Three different atoms in a one-dimensional trap

Atoms A, B and C of masses 3, 1 and 6 move on a continuous line, each in a harmonic trap with ħ = ω = 1. Pairs repel by gδ(x − x′), with g(AB) = 0.5, g(AC) = 10 and g(BC) = 0.5. E is the lowest level of even parity of the internal motion, without the centre of mass's ½.

Bounds are rounded outwards (lower ones down, upper ones up). Gaps come from the printed numbers.

In mass-scaled coordinates this is a plane oscillator, where a pair of reduced mass μ makes a δ line of strength γ = g√μ: 0.5√(3/4) = 0.43301 for AB, 10√2 = 14.142 for AC and 0.5√(6/7) = 0.46291 for BC. Each ordering fills a wedge of angle φ, with cos²φ = (3/4) × 2/3² = 1/6 (65.91°) for BAC, cos²φ = (3/4) × (6/7)/1² = 9/14 (36.70°) for ABC and cos²φ = 2 × (6/7)/6² = 1/21 (77.40°) for ACB. Free levels are 1, 3, 3, 3, 5, 5, 5, 5, …, and hard cores on all three pairs give 1 + 180°/77.40° in ACB, so 1 ≤ E ≤ 3.326.

In the free state with (0, 0) quanta along and across AB, √π V = 0.43301 + 14.142 + 0.46291 ≈ 15.038, so first order estimates 1 + 15.038/√π = 9.484, beyond even the hard-core value.

Weinstein weakens each line by letting it act on only n Hermite modes. With G their free resolvent, each negative eigenvalue of 1/γ + G(ε) is a level lifted above ε. Take ε = 2.14 and the mode exp(−x²/2), which leaves 1.64 for the motion across. On one line G = Γ(−0.57)/2Γ(−0.07) = 0.1210. Between lines √π G = Σⱼ C(2j, j) 4⁻ʲ cos²ʲφ/(2j + 1 − ε):
AB and AC: −1/1.14 + (1/12)/0.86 + (1/96)/2.86 + (5/3456)/4.86 + 0.000211/6.86 + …, so the whole series gives G = −0.4380
AB and BC: −1/1.14 + (9/28)/0.86 + (243/1568)/2.86 + 0.0830/4.86 + 0.0467/6.86 + …, so G = −0.2365
AC and BC: −1/1.14 + (1/42)/0.86 + (1/1176)/2.86 + 3.37×10⁻⁵/4.86 + 1.41×10⁻⁶/6.86 + …, so G = −0.4791.
On AB, AC and BC, 1/γ + G = [[2.3094 + 0.1210, −0.4380, −0.2365], [−0.4380, 0.0707 + 0.1210, −0.4791], [−0.2365, −0.4791, 2.1602 + 0.1210]], with eigenvalues −0.0071, 2.30 and 2.61. Of one free level under 2.14, none can stay, so E ≥ 2.14. At 2.19, [[2.474, −0.414, −0.202], [−0.414, 0.235, −0.457], [−0.202, −0.457, 2.324]] lifts zero of one, too few.

Rayleigh–Ritz with polynomials in each wedge's polar coordinates gives upper bounds. Gaps are relative to the shift from 1, about 1.31.
n | trial functions | lower | upper | gap | time
1 | 7 | 2.14 | 2.34 | 15% | 0.15 s
2 | 19 | 2.295 | 2.314 | 1.5% | 0.16 s
4 | 61 | 2.3096 | 2.3132 | 0.27% | 0.20 s
8 | 127 | 2.31222 | 2.31316 | 0.072% | 0.29 s
16 | 271 | 2.31287 | 2.31316 | 0.022% | 0.63 s
32 | 433 | 2.313066 | 2.313160 | 0.0072% | 1.5 s
So 2.313066 ≤ E ≤ 2.313160. Eight modes give 2.128 without AB (whose trial ⟨V⟩ is 0.145), 1.401 without AC (whose trial ⟨V⟩ is 0.072) and 2.090 without BC (whose trial ⟨V⟩ is 0.182).

The same methods enclose the other low levels of this symmetry.
level | free | bounds (lower at n = 8) | all cores hard
second | 3 | [3.114770, 3.114773] | 1 + 180°/65.91° ≈ 3.731 in BAC
third | 3 | [4.034089, 4.034148] | 3 + 180°/77.40° ≈ 5.326 in ACB
fourth | 3 | [4.2451, 4.2475] | 1 + 360°/77.40° ≈ 5.651 in ACB
fifth | 5 | [5.095346, 5.095351] | 3 + 180°/65.91° ≈ 5.731 in BAC
sixth | 5 | [5.192521, 5.192523] | 1 + 180°/36.70° ≈ 5.905 in ABC

Scaling all couplings:
g(AB), g(AC), g(BC) | lower at n = 16 | upper
0.05, 1, 0.05 | 1.535077 | 1.535094
0.25, 5, 0.25 | 2.06402 | 2.06420
1, 20, 1 | 2.62229 | 2.62266
5, 100, 5 | 3.17804 | 3.17816